At which order in the interaction does each density-matrix bound fail? BiH₂⁺ with Bi–H1 at 3 Å, (6e, 6o)

The model geometry is C2v, with these bond lengths in Å: each Bi–H 1.79. Angle: H1–Bi–H2 89°. From there Bi–H1 is set to 3 Å, the pieces moving rigidly. H is the Coulomb Hamiltonian of 6 electrons in the 6 active orbitals of a ¹A′ CASSCF/def2-SVP (core potential on Bi) solution, with 9 inner orbitals (6 a′, 3 a″) kept full. The orbitals listed are the canonical Hartree–Fock orbitals of this H. This finite model is defined by its integrals in double precision, and its lower bounds say nothing about the continuum.

Orbitals (Cs labels; main atomic weights):
1 (a′): mainly s; Bi 6s 83%, H2 1s 11%
2 (a′): σ(Bi–H2); Bi 6p 52%, H2 1s 38%
3 (a′): σ(Bi–H1); Bi 6p 57%, H1 1s 42%
4 (a′): σ*(Bi–H1); H1 1s 56%, Bi 6p 42%
5 (a″): Bi 6pπ
6 (a′): σ*(Bi–H2); H2 1s 49%, Bi 6p 44%

The determinant Φ with occupations |222000⟩ lies at −214.2741 hartree. E is H's lowest singlet eigenvalue, in millihartree (mEh) from there, and −E will be called the correlation energy. Now let F be Φ's Fock operator and H(λ) = F + λ(H − F), with integrals again in double precision. E(λ) is its lowest singlet eigenvalue minus ⟨Φ|H(λ)|Φ⟩. How do the lower bounds on E(λ)/λ² depend on λ?

Energy bounds are rounded outwards (lower ones down, upper ones up). The gaps and percentages that follow come from the printed numbers, and are rounded up where marked ≤.

⟨H⟩ is linear in the one- and two-electron density matrices (the moments), so its minimum under conditions that every state obeys is a lower bound, here certified in interval arithmetic. The minimizing moments are called the optimum. With annihilators a, occupations n = a†a and their total N, ⟨B†B⟩ ≥ 0 for any linear combination B of monomials aa (D), a†a† (Q) or a†a (G). For aaa (T1) or a†aa (T2), the three-electron terms cancel in ⟨B†B + BB†⟩ ≥ 0. The moments are spin-invariant, and obey the sum rules ⟨X(N − 6)⟩ = ⟨XS_z⟩ = 0 for X = 1 or a†a.

The orbital energies are −1004, −649, −518, −225, −161, 67 mEh. As λ → 0, E/λ² tends to the MP2 energy. In it, moving electrons i,j → a,b gives −c(x² + y² − xy)/Δ, with the repulsion integrals x = (i,a|j,b) and y = (i,b|j,a), the rise Δ in orbital energies, and c = 1, 2 or 4 orderings of the indices. The largest terms are:
3,3 → 4,4: (3,4|3,4) = 147, so −147²/586 = −36.9
2,2 → 6,6: (2,6|2,6) = 125, so −125²/1432 = −10.9
1,1 → 5,5: (1,5|1,5) = 82, so −82²/1686 = −4.0
1,2 → 5,5: (1,5|2,5) = −35, so −2×35²/1331 = −1.8
1,2 → 6,6: (1,6|2,6) = 29, so −2×29²/1787 = −0.9
1,1 → 6,6: (1,6|1,6) = 43, so −43²/2142 = −0.9
2,2 → 5,5: (2,5|2,5) = 26, so −26²/976 = −0.7
From unrounded integrals, all terms add up to −58.50 (uncertified).

Bounds on E/λ², from above by the numerically exact full-CI state Ψ, with each gap as a share of that correlation energy. Pauli caps each spin orbital at one electron, and – was not solved. At λ = 2, the lowest state is no longer one that resembles Φ.
λ | weight of Φ | upper | D+Pauli | DQ | DG | DQG | DQG+T1 | DQG+T1+T2
1/32 | 0.99992 | −59.473 | −15395 (25786%) | −94.4 (59%) | −63.23 (6.3%) | −60.935 (2.5%) | −59.740 (0.45%) | –
1/16 | 0.99967 | −60.479 | −7916 (12989%) | −95.1 (57%) | −64.36 (6.4%) | −61.974 (2.5%) | −60.748 (0.44%) | –
1/8 | 0.9986 | −62.5917 | −4181 (6580%) | −96.5 (54%) | −66.77 (6.7%) | −64.157 (2.5%) | −62.867 (0.44%) | −62.5918 (≤ 0.00016%)
1/4 | 0.9934 | −67.2560 | −2326 (3358%) | −99.9 (49%) | −72.20 (7.4%) | −68.980 (2.6%) | −67.555 (0.44%) | −67.2563 (0.00045%)
1/2 | 0.9635 | −78.6262 | −1421 (1707%) | −109.4 (39%) | −85.72 (9.0%) | −80.76 (2.7%) | −79.044 (0.53%) | −78.6286 (0.0031%)
1 | 0.756 | −109.5340 | −968 (784%) | −145.1 (32%) | −123.04 (12%) | −112.93 (3.1%) | −110.396 (0.79%) | −109.5592 (0.023%)
2 | 0.000 | −190.9297 | −656 (244%) | −372.3 (95%) | −212.0 (11%) | −199.54 (4.5%) | −192.373 (0.76%) | −191.0758 (0.077%)
−1/2 | 0.9882 | −46.3540 | −1895 (3988%) | −89.8 (94%) | −49.52 (6.8%) | −47.447 (2.4%) | −46.611 (0.55%) | −46.3549 (0.0019%)
−1 | 0.968 | −38.4860 | −1115 (2797%) | −94.8 (146%) | −41.60 (8.1%) | −39.443 (2.5%) | −38.755 (0.70%) | −38.4893 (0.0086%)
seconds at λ = 1 | – | – | 0.04 | 0.06 | 0.08 | 0.1 | 0.2 | 0.9

If a gap in E goes as λᵖ, then doubling λ multiplies the gap in E/λ² by 2ᵖ⁻².
conditions | λ | p
D+Pauli | 1/32 to 1/16 | 2 + log₂(7855.521/15335.527) = 1.0
DQ | 1/32 to 1/16 | 2 + log₂(34.621/34.927) = 2.0
DG | 1/32 to 1/16 | 2 + log₂(3.881/3.757) = 2.0
DQG | 1/32 to 1/16 | 2 + log₂(1.495/1.462) = 2.0
DQG+T1 | 1/32 to 1/16 | 2 + log₂(0.269/0.267) = 2.0
To judge by these couplings: D+Pauli fails already at first order; DQ, DG, DQG and DQG+T1 get the second-order (MP2) term wrong; DQG+T1+T2 is too tight to measure.

An eigenvalue is the least value of a condition's mean square over B with coefficients of norm 1. These are uncertified, like the moments below (– if above −10⁻⁵).
λ | 1/8 | 1/4 | 1/2 | 1 | 2 | −1/2 | −1
G at the DQ optimum | −0.0044 | −0.018 | −0.056 | −0.26 | −1.7 | −0.043 | −0.14
T1 at the DQG optimum | −0.00005 | −0.00021 | −0.0011 | −0.0085 | −0.079 | −0.00048 | −0.0016
T2 at the DQG optimum | −0.00008 | −0.00036 | −0.0019 | −0.015 | −0.11 | −0.00082 | −0.0028

At λ = 1/4, the DQ optimum violates G, for example on orbitals 2 [σ(Bi–H2)], 3 [σ(Bi–H1)], 4 [σ*(Bi–H1)] and 6 [σ*(Bi–H2)]. Take B₁ = a†₄↑a₃↑, B₂ = a†₃↓a₄↓ and B₃ = a†₂↑a₆↑.
rounded mean of | Ψ | DQ
B₁†B₁ = n₃↑(1−n₄↑) = n₃↑ − n₃↑n₄↑ | 0.9944 | 0.9956
B₂†B₂ = (1−n₃↓)n₄↓ = n₄↓ − n₃↓n₄↓ | 0.0055 | 0.0043
B₃†B₃ = (1−n₂↑)n₆↑ = n₆↑ − n₂↑n₆↑ | 0.0006 | 0.0015
B₁†B₂ = a†₃↑a₄↑a†₃↓a₄↓ = a†₃↑a†₃↓a₄↓a₄↑ | −0.0738 | −0.0740
B₁†B₃ = a†₃↑a₄↑a†₂↑a₆↑ = −a†₂↑a†₃↑a₆↑a₄↑ | 0.0014 | 0.0486
B₂†B₃ = a†₄↓a₃↓a†₂↑a₆↑ = −a†₂↑a†₄↓a₆↑a₃↓ | −0.0001 | 0.0001
For B = B₁ + 6B₂ − 6B₃, the last column gives ⟨B†B⟩ = 0.9956 + 36×0.0043 + 36×0.0015 − 12×0.0740 − 12×0.0486 − 72×0.0001 = −0.2740, against 0.3188 in Ψ.

At λ = 1/4, the DQG optimum violates T1, for example on orbitals 1 [mainly s], 3 [σ(Bi–H1)] and 4 [σ*(Bi–H1)]. Take B₁ = a₄↑a₁↓a₁↑ and B₂ = a₄↑a₃↓a₃↑ (braces are anticommutators).
rounded mean of | Ψ | DQG
{B₁†, B₁} = n₁↑n₁↓n₄↑ + (1−n₁↑)(1−n₁↓)(1−n₄↑) = 1 − n₁↑ − n₁↓ − n₄↑ + n₁↑n₁↓ + n₁↑n₄↑ + n₁↓n₄↑ | 0.00573 | 0.00567
{B₂†, B₂} = n₃↑n₃↓n₄↑ + (1−n₃↑)(1−n₃↓)(1−n₄↑) | 0.00005 | 0.00000
{B₁†, B₂} = [n₄↑ + (1−n₄↑)]a†₁↑a†₁↓a₃↓a₃↑ = a†₁↑a†₁↓a₃↓a₃↑ | 0.00040 | 0.00057
In the last column B₂ has a mean square of about zero, which by Cauchy–Schwarz leaves no room for such a cross term. For B = B₁ − 7B₂, ⟨B†B + BB†⟩ = 0.00567 + 49×0.00000 − 14×0.00057 = −0.00231, against 0.00258 in Ψ.

At λ = 1/4, the DQG optimum violates T2, for example on orbitals 1 [mainly s], 3 [σ(Bi–H1)] and 4 [σ*(Bi–H1)]. Take B₁ = a†₃↓a₄↑a₁↑ and B₂ = a†₁↓a₄↑a₃↑.
rounded mean of | Ψ | DQG
{B₁†, B₁} = n₁↑(1−n₃↓)n₄↑ + (1−n₁↑)n₃↓(1−n₄↑) = n₃↓ − n₁↑n₃↓ + n₁↑n₄↑ − n₃↓n₄↑ | 0.00578 | 0.00570
{B₂†, B₂} = (1−n₁↓)n₃↑n₄↑ + n₁↓(1−n₃↑)(1−n₄↑) | 0.00005 | −0.00001
{B₁†, B₂} = −[n₄↑ + (1−n₄↑)]a†₁↑a†₁↓a₃↓a₃↑ = −a†₁↑a†₁↓a₃↓a₃↑ | −0.00040 | −0.00057
The last column's −0.00001 for B₂ is already impossible, and the cross term makes it worse. For B = B₁ + 7B₂, ⟨B†B + BB†⟩ = 0.00570 − 49×0.00001 − 14×0.00057 = −0.00277, against 0.00263 in Ψ.

At λ = 2, the DQ optimum violates G, for example on orbitals 1 [mainly s], 2 [σ(Bi–H2)] and 3 [σ(Bi–H1)]. Take B₁ = a†₁↑a₃↑ and B₂ = a†₁↑a₂↑.
rounded mean of | Ψ | DQ
B₁†B₁ = (1−n₁↑)n₃↑ = n₃↑ − n₁↑n₃↑ | 0.038 | 0.097
B₂†B₂ = (1−n₁↑)n₂↑ = n₂↑ − n₁↑n₂↑ | 0.055 | −0.052
B₁†B₂ = (1 − n₁↑)a†₃↑a₂↑ | 0.003 | 0.471
The last column's −0.052 for B₂ is already impossible, and the cross term makes it worse. For B = B₁ − B₂, ⟨B†B⟩ = 0.097 − 0.052 − 2×0.471 = −0.897, against 0.087 in Ψ.

At λ = −1, the DG optimum violates Q, for example on orbitals 1 [mainly s], 3 [σ(Bi–H1)] and 4 [σ*(Bi–H1)]. Take B₁ = a†₁↑a†₁↓ and B₂ = a†₃↑a†₄↓.
rounded mean of | Ψ | DG
B₁†B₁ = (1−n₁↑)(1−n₁↓) = 1 − n₁↑ − n₁↓ + n₁↑n₁↓ | 0.0021 | 0.0025
B₂†B₂ = (1−n₃↑)(1−n₄↓) = 1 − n₃↑ − n₄↓ + n₃↑n₄↓ | 0.0007 | 0.0014
B₁†B₂ = a₁↓a₁↑a†₃↑a†₄↓ = a†₃↑a†₄↓a₁↓a₁↑ | 0.0003 | 0.0045
In the last column the cross term's size exceeds the Cauchy–Schwarz limit √(0.0025×0.0014) = 0.0019. For B = B₁ − B₂, ⟨B†B⟩ = 0.0025 + 0.0014 − 2×0.0045 = −0.0051, against 0.0022 in Ψ.

The DQ gap is 2.6 times the DG gap with repulsion (λ = 1), and 18 times it with attraction (λ = −1).